Quantum Max Cut on a graph with 12 vertices and 20 edges

On 12 qubits, hᵢⱼ = (1 − SWAPᵢⱼ)/2 projects on a singlet. Bound the top eigenvalue λ of Σ hᵢⱼ over the 20 edges 1–2, 1–3, 1–5, 2–3, 2–10, 3–4, 3–12, 4–5, 4–6, 5–6, 5–8, 6–7, 7–8, 7–9, 7–11, 8–9, 9–10, 10–11, 10–12, 11–12.

Bounds are rounded outwards (lower ones down, upper ones up). Percentages come from the printed bounds, and the share of λ that the matching achieves is rounded down.

Any state's score bounds λ from below. A maximum cut, {1,2,4,6,8,9,11,12} | {3,5,7,10}, misses 1–2, 4–6, 8–9, 11–12, and scores 16/2 as a product state. Singlets on the matching 1–5, 2–10, 3–12, 4–6, 7–11, 8–9 leave 1/4 on the other edges, and score 6 + 14/4 = 9.5.

From above, a star of d edges has Σh ≤ (d+1)/2, so the positive parts of 2⟨h⟩ − 1 form a fractional matching. Its dual, yᵢ + yⱼ ≥ 1 with y = 1/2 on every vertex, gives λ ≤ (20 + 6)/2 = 13.

Squares of Hermitian operators are nonnegative, and expand by h² = h and {hᵢⱼ, hᵢₖ} = (hᵢⱼ + hᵢₖ − hⱼₖ)/2. Images are under the 8 symmetries generated by (1 2)(4 12)(5 10)(6 11)(8 9) and (1 4)(2 6)(3 5)(7 10)(8 12)(9 11).
  (3 − 2(h₁,₅ + h₅,₈))² = 9 − 6(h₁,₅ + h₅,₈) − 2h₁,₈, weight 1, 4 images
  (3 − 2(h₁,₂ + h₁,₃ + h₂,₃))² = 9 − 6(h₁,₂ + h₁,₃ + h₂,₃), weight 1, 4 images
The weighted sum is ≥ 0, with constant 4×9 + 4×9 = 72. Dropping non-edges, each coefficient of −h should reach 6:
  1–2, 4–6, 8–9, 11–12: 6
  8 edges like 1–3: 6
  8 edges like 1–5: 6
So λ ≤ 72/6 = 12.

Diagonalization certifies 10.96002 ≤ λ ≤ 10.96003. Measured from the lower end, the stars are 19% off and these squares 9.5%. At level k of a hierarchy, a semidefinite program finds the best sum of squares of degree-k polynomials in Paulis or swaps:
  Pauli level 1 (12 moments): λ ≤ 15.0001, 37% off
  swap level 1 (224 moments): λ ≤ 11.2933, 3.0% off
  Pauli level 2 (224 moments, 0.2 s): λ ≤ 11.0816, 1.1% off
  swap level 1 plus products of two edges (1054 moments, 2 s): λ ≤ 10.96012, <0.001% off

Uncertified ⟨h⟩ at swap level 1 (in brackets, the top eigenstate), for one edge of each symmetry class: 0.67 (0.66) on 1–2, 0.39 (0.35) on 1–3, 0.69 (0.69) on 1–5.

Total spin 6 scores 0. For each lower total spin S, the top eigenvalue, and its bound from swap level 1 with ⟨hS²⟩ = S(S+1)⟨h⟩ imposed:
  S = 5, irrep [11,1], dimension 12 − 1 = 11: 3; bound 3.190
  S = 4, irrep [10,2], dimension 66 − 12 = 54: 5.857; bound 6.194
  S = 3, irrep [9,3], dimension 220 − 66 = 154: 8.193; bound 8.577
  S = 2, irrep [8,4], dimension 495 − 220 = 275: 10.040; bound 10.215
  S = 1, irrep [7,5], dimension 792 − 495 = 297: 10.432; bound 11.008
  S = 0, irrep [6,6], dimension 924 − 792 = 132: 10.960; bound 11.276
Only S = 0 and 1 have bounds reaching λ.

By the printed squares alone, the matching achieves 9.5/12 ≥ 79.1% of λ.